Casimir inequalities for a spin-(3/2, ½, 3/2, ½) Heisenberg strip with four sites and one triangle per cell

Each cell n ∈ ℤ has spins aₙ, bₙ, cₙ and dₙ of lengths 3/2, ½, 3/2 and ½ (ħ = 1), and

H = Σₙ [aₙ·bₙ + bₙ·cₙ + 2 aₙ·cₙ + cₙ·dₙ + dₙ·aₙ₊₁].

Bound the ground-state energy per cell, e, in exact rationals by adding angular momenta.

Bounds and percentage ranges are rounded outwards (lower ends down, upper ends up), but a fraction's decimal after ≈ is rounded to the nearest. The gap and percentages come from the printed bounds.

Averaged over n, let x = ⟨aₙ·bₙ + bₙ·cₙ⟩/2, y = ⟨aₙ·cₙ⟩ and z = ⟨cₙ·dₙ + dₙ·aₙ₊₁⟩/2, so that e = 2x + 2y + 2z. A block here is two groups of spins, with one coupling inside each and one between them. The pairs in a group of total length A add up to [A(A + 1) − Σs(s + 1)]/2, and groups of lengths A ≥ B have a scalar product in [−B(A + 1), AB]. A block's lowest level, averaged over its images under the lattice's symmetries, is a linear inequality on the means, and a linear program combines these.

Single bonds give x ≥ −5/4, y ≥ −15/4 and z ≥ −5/4, so e ≥ −5/2 − 15/2 − 5/2 = −25/2 = −12.5.

Blocks of three spins:
- (a₁ + b₁ + c₁)² ≥ 3/4 (spin ½ or more) puts its three pairs' sum at or above (3/4 − 2×15/4 − 3/4)/2, so 2x + y ≥ −15/4 (the last optimum had −25/4).
- c₁·(a₁ + d₁) ≥ −3/2×(2 + 1), so y + z ≥ −9/2 (was −5).
- d₁·(c₁ + a₂) ≥ −½×(3 + 1), so z ≥ −1 (was −5/4).
Then e = (2x + y) + (y + z) + z ≥ −15/4 − 9/2 − 1 = −37/4 = −9.25. An optimal point is x = −1/8, y = −7/2, z = −1. Such blocks of four, five or six gain nothing in x, y and z alone.

Bring in the uncoupled p = ⟨aₙ·dₙ + dₙ·cₙ₊₁⟩/2, which must cancel in the end:
- With a₂ + c₂ of length 0, 1, 2 or 3, 2 (a₂ + c₂)·(d₁ + b₂ + d₂) + 5 a₂·c₂ is at least 0 − 75/4 = −75/4, −5 − 55/4 = −75/4, −9 − 15/4 = −51/4 or −12 + 45/4 = −3/4, so 4x + 5y + 4z + 4p ≥ −75/4.
- a₁·d₁ ≤ ½×3/2, so p ≤ 3/4.
Then e = (1/3)(2x + y) + (1/3)(4x + 5y + 4z + 4p) + (2/3)z − (4/3)p ≥ −5/4 − 25/4 − 2/3 − 1 = −55/6 ≈ −9.1667. An optimal point is x = −1/6, y = −41/12, z = −1, p = 3/4.

All two-group blocks of up to six among seven consecutive spins (ordered a₁, b₁, c₁, d₁, a₂, …), with 15 unknowns, give e ≥ −9.1555 from 11 inequalities, a separate certificate that is not printed. The uncoupled p was picked with hindsight, by trying subsets of the means in this program's certificate.

From above, take products of blocks in which two groups at full length are coupled to their least total spin. The projection theorem gives the moments, and a bond between blocks has their product. Periods of 1 and 2 cells were searched.
- Single spins, repeated every two cells: point a₁, d₁, b₂, c₂ up and b₁, c₁, a₂, d₂ down. Then x = (−2×3/4 + 2×3/4)/4 = 0, y = −9/4 and z = −3/4, so e ≤ −6.
- Pairs, repeated every cell: couple a₁ with c₁ to a singlet, so that ⟨a₁·c₁⟩ = −15/4; point b₁, d₁ up. Then x = 0, y = −15/4 and z = 0, so e ≤ −15/2 = −7.5.
- Up to five spins, repeated every cell: couple a₁ + d₁ (spin 2) with b₁ + c₁ (spin 2) to a singlet, so that, for example, ⟨a₁·c₁⟩ = −27/8, ⟨b₁·d₁⟩ = −3/8 and ⟨a₁·b₁⟩ = −9/8. Then x = (−9/8 + 3/4)/2 = −3/16, y = −27/8 and z = (−9/8 + 0)/2 = −9/16, so e ≤ −33/4 = −8.25.

Numerically, weighted clusters of 9 spins certify e ≥ −8.733 (0.1 s for the best cluster tried), and a matrix-product state of bond dimension 32 certifies e ≤ −8.652 (2 s). The gap between the rational bounds −9.1555 (from all two-group blocks) and −33/4 is 0.906, about 10% of |e| ≈ 8.652. By the numerical bounds, the rational lower bound's own error is 46 to 56% of that gap.

The matrix-product state has x = −0.083, y = −3.429, z = −0.814 and p = 0.589 (uncertified). Its excess over −55/6 is the sum of each inequality's slack times its multiplier:

inequality | slack | multiplier | product
2x + y ≥ −15/4 | 0.155 | 1/3 | 0.052
4x + 5y + 4z + 4p ≥ −75/4 | 0.373 | 1/3 | 0.124
z ≥ −1 | 0.186 | 2/3 | 0.124
p ≤ 3/4 | 0.161 | 4/3 | 0.215

These products, from the rounded means, add up to 0.515.

With coupling J on the x and z bonds, e = 2Jx + 2y + 2Jz. Keep to coupled pairs. Other blocks then matter too:
- With a₁ + c₁ of length 0, 1, 2 or 3, 4 b₁·(a₁ + c₁) + a₁·c₁ is at least 0 − 15/4 = −15/4, −4 − 11/4 = −27/4, −6 − 3/4 = −27/4 or −8 + 9/4 = −23/4, so 8x + y ≥ −27/4.

J | optimal x, y, z | e ≥
0 to 2/3 | 0, −15/4, −3/4 | −15/2 − (3/2)J
2/3 to 2 | −1/8, −7/2, −1 | −7 − (9/4)J
2 to 8 | −1/2, −11/4, −1 | −11/2 − 3J